Handy–Bessis bounds for the well x⁶ + x⁴ − 5x³ − 0.25x² − 3x

A particle on the whole line has H = p² + V, with V = x⁶ + x⁴ − 5x³ − 0.25x² − 3x and ħ = 2m = 1. Bound the lowest level, E₀.

Bounds, including derived ones, are rounded outwards (lower ones down, upper ones up). Widths come from the printed numbers.

The lowest state has no node, so μₜ = ∫xᵗψ dx are the moments of a positive measure. For a test function h, (H − E)h = R with
  R = −h″ + (x⁶ + x⁴ − 5x³ − 0.25x² − 3x − E)h.
At E = E₀, ∫Rψ dx = 0. Taking h = xᵗ gives
  μₜ₊₆ + μₜ₊₄ − 5μₜ₊₃ − 0.25μₜ₊₂ − 3μₜ₊₁ − Eμₜ − t(t − 1)μₜ₋₂ = 0
With μ₀ = 1, in terms of E, μ₁, μ₂, μ₃, μ₄ and μ₅,
  μ₆ = E + 3μ₁ + 0.25μ₂ + 5μ₃ − μ₄
  μ₇ = Eμ₁ + 3μ₂ + 0.25μ₃ + 5μ₄ − μ₅
  μ₈ = 2 − E − 3μ₁ − 0.25μ₂ + Eμ₂ − 2μ₃ + 1.25μ₄ + 5μ₅
  μ₉ = 5E + 21μ₁ − Eμ₁ − 1.75μ₂ + 24.75μ₃ + Eμ₃ − 7μ₄ + 1.25μ₅

Their Hankel matrix must be positive. For instance,
  μ₄μ₆ − μ₅² = Eμ₄ + 3μ₁μ₄ + 0.25μ₂μ₄ + 5μ₃μ₄ − μ₄² − μ₅² ≥ 0
Where that fails, some h has R > 0, which the integral above forbids at E₀. At E = −5,
  h = x⁶ − 5x⁴ − 10x³ + 20x² + 5x + 11
  h″ = 30x⁴ − 60x² − 60x + 40
  R = x¹² − 4x¹⁰ − 15x⁹ + 14.75x⁸ + 17x⁷ + 87.25x⁶ − 77.5x⁵ − 44x⁴ − 166.25x³ + 142.25x² + 52x + 15
R is positive, with minimum 0.92 at x ≈ 1.26. As h > 0 too, the local energy E + R/h exceeds E, and E₀ > −5 (Barta).
At E = −2,
  h = x⁸ − 4x⁷ + x⁶ + 8x⁵ + 1.4x⁴ − 6.8x³ − 2.3x² − 10.7x − 0.7
  h″ = 56x⁶ − 168x⁵ + 30x⁴ + 160x³ + 16.8x² − 40.8x − 4.6
  R = x¹⁴ − 4x¹³ + 2x¹² − x¹¹ + 22.15x¹⁰ − 5.8x⁹ − 27.15x⁸ − 37.5x⁷ − 47.35x⁶ + 182.3x⁵ + 46.575x⁴ − 160.525x³ + 10.875x² + 21.5x + 3.2
R is positive, with minimum 0.32 at x ≈ 0.743. Here h changes sign at x ≈ −0.0662 and 1.93. Kept only where h < 0, so that hR < 0, the test function is a trial state of energy below E, so E₀ < −2.
The table has the best bounds found as more moments are used, each with an exactly checked h. Diagonalization guides the search for E. The interval's width is relative to the first excitation energy, E₁ − E₀ ≈ 5.65.

moments up to | matrix size | E₀ | width | seconds
x⁶ | 4 | ≥ −7.7 | — | 0.02
x⁸ | 5 | ≥ −7.7 | — | 0.03
x¹⁰ | 6 | ≥ −5.7 | — | 0.02
x¹² | 7 | [−4.3, 0.6] | 0.87 | 0.03
x¹⁴ | 8 | [−4.2, −2.1] | 0.37 | 0.03
x¹⁶ | 9 | [−3.53, −2.4] | 0.20 | 0.04
x²⁰ | 11 | [−3.18, −2.96] | 0.039 | 0.06
x²⁴ | 13 | [−3.045, −3.005] | 0.0071 | 0.1
x²⁸ | 15 | [−3.0366, −3.0297] | 0.0012 | 0.2
x³² | 17 | [−3.0339, −3.03270] | 2.1×10⁻⁴ | 0.2
x⁴⁰ | 21 | [−3.033055, −3.033027] | 5.0×10⁻⁶ | 0.4

Any positive factor may multiply both the measure and the test function, which changes the recursion. With moments up to x²⁰, and factors scaled to the diagonalized state's size:

factor | E₀ | width
exp(−0.1x²) | [−3.15, −2.95] | 0.035
exp(−0.2x²) | [−3.12, −2.94] | 0.032
exp(−0.6x²) | [−3.066, −2.95] | 0.021
exp(−0.03x⁴) | [−3.10, −2.985] | 0.020
exp(−0.07x⁴) | [−3.049, −3.005] | 0.0078
exp(−0.2x⁴) | [−3.03331, −3.03287] | 7.8×10⁻⁵

With the factor exp(−0.2x⁴),
  R = −h″ + 1.6x³h′ + (0.36x⁶ + x⁴ − 5x³ + 2.15x² − 3x − E)h
  0.36μₜ₊₆ + μₜ₊₄ − 5μₜ₊₃ + 0.05(32t + 43)μₜ₊₂ − 3μₜ₊₁ − Eμₜ − t(t − 1)μₜ₋₂ = 0
At E = −3.05,
  h = x⁸ − 2.4x⁷ − 2.5x⁶ + x⁵ + 2x⁴ + 9.6x³ + 34x² + 42.6x + 22.5
  h′ = 8x⁷ − 16.8x⁶ − 15x⁵ + 5x⁴ + 8x³ + 28.8x² + 68x + 42.6
  h″ = 56x⁶ − 100.8x⁵ − 75x⁴ + 20x³ + 24x² + 57.6x + 68
  R = 0.36x¹⁴ − 0.864x¹³ + 0.1x¹² − 7.04x¹¹ + 25.17x¹⁰ − 18.084x⁹ − 9.885x⁸ + 25.266x⁷ − 55.425x⁶ + 37.17x⁵ + 43.7x⁴ − 45.47x³ + 0.275x² + 4.83x + 0.625
R is positive, with minimum 0.051 at x ≈ 1.31. Also h > 0, so E₀ > −3.05.
At E = −2.95,
  h = x⁶ + 2x⁵ − x⁴ − 8x³ − 17x² − 26x − 11.35
  h′ = 6x⁵ + 10x⁴ − 4x³ − 24x² − 34x − 26
  h″ = 30x⁴ + 40x³ − 12x² − 48x − 34
  R = 0.36x¹² + 0.72x¹¹ + 0.64x¹⁰ − 5.88x⁹ − 5.37x⁸ + 4.94x⁷ + 7.314x⁶ + 12.3x⁵ + 18.75x⁴ − 53.35x³ + 15.4475x² + 5.35x + 0.5175
R is positive, with minimum 0.19 at x ≈ −0.109. Here h changes sign at x ≈ −0.631 and 2.32, so E₀ < −2.95.

moments up to | E₀ with this factor | width | seconds
x⁶ | ≥ −7.5 | — | 0.02
x⁸ | [−3.7, 5.4] | 1.6 | 0.03
x¹⁰ | [−3.7, −2.5] | 0.21 | 0.02
x¹² | [−3.26, −2.97] | 0.051 | 0.03
x¹⁴ | [−3.047, −2.984] | 0.011 | 0.04
x¹⁶ | [−3.0363, −3.025] | 0.0020 | 0.06
x²⁰ | [−3.03331, −3.03287] | 7.8×10⁻⁵ | 0.1
x²⁴ | [−3.033048, −3.0330388] | 1.6×10⁻⁶ | 0.1
x²⁸ | [−3.03304062, −3.03303994] | 1.2×10⁻⁷ | 0.2

Let E* be the lowest level for V = x⁶ + x⁴ − 5x³ − 0.125x² − 3x. With test functions exp(−0.2x⁴) h,
  R = −h″ + 1.6x³h′ + (0.36x⁶ + x⁴ − 5x³ + 2.275x² − 3x − E)h
  0.36μₜ₊₆ + μₜ₊₄ − 5μₜ₊₃ + 0.025(64t + 91)μₜ₊₂ − 3μₜ₊₁ − Eμₜ − t(t − 1)μₜ₋₂ = 0
  μ₆ = (200E + 600μ₁ − 455μ₂ + 1000μ₃ − 200μ₄)/72
  μ₇ = (200Eμ₁ + 600μ₂ − 775μ₃ + 1000μ₄ − 200μ₅)/72
  μ₈ = (3600 − 5000E − 15000μ₁ + 11375μ₂ + 1800Eμ₂ − 19600μ₃ − 4855μ₄ + 9000μ₅)/648
At E = −3.2,
  h = x⁶ − 5x⁵ + 10x³ + 25x² + 20x + 18.6
  h′ = 6x⁵ − 25x⁴ + 30x² + 50x + 20
  h″ = 30x⁴ − 100x³ + 60x + 50
  R = 0.36x¹² − 1.8x¹¹ + x¹⁰ − 6.4x⁹ + 45.875x⁸ − 37.175x⁷ − 0.104x⁶ − 50.25x⁵ − 4.525x⁴ + 41.5x³ + 62.315x² − 51.8x + 9.52
R is positive, with minimum 0.44 at x ≈ 0.336. Also h > 0, so E* > −3.2.
At E = −2.8,
  h = x⁶ + 2x⁵ − 9x³ − 18.4x² − 29x − 12.4
  h′ = 6x⁵ + 10x⁴ − 27x² − 36.8x − 29
  h″ = 30x⁴ + 40x³ − 54x − 36.8
  R = 0.36x¹² + 0.72x¹¹ + x¹⁰ − 6.24x⁹ − 4.749x⁸ − 1.89x⁷ + 18.936x⁶ + 4.925x⁵ + 28.86x⁴ − 60.375x³ + 7.27x² + 10x + 2.08
R is positive, with minimum 0.14 at x ≈ 0.875. Here h changes sign at x ≈ −0.587 and 2.32, so E* < −2.8.
Moments up to x²⁸ put E* in [−2.89056608, −2.89056532], and E* − E₀ in [0.14247386, 0.14247530].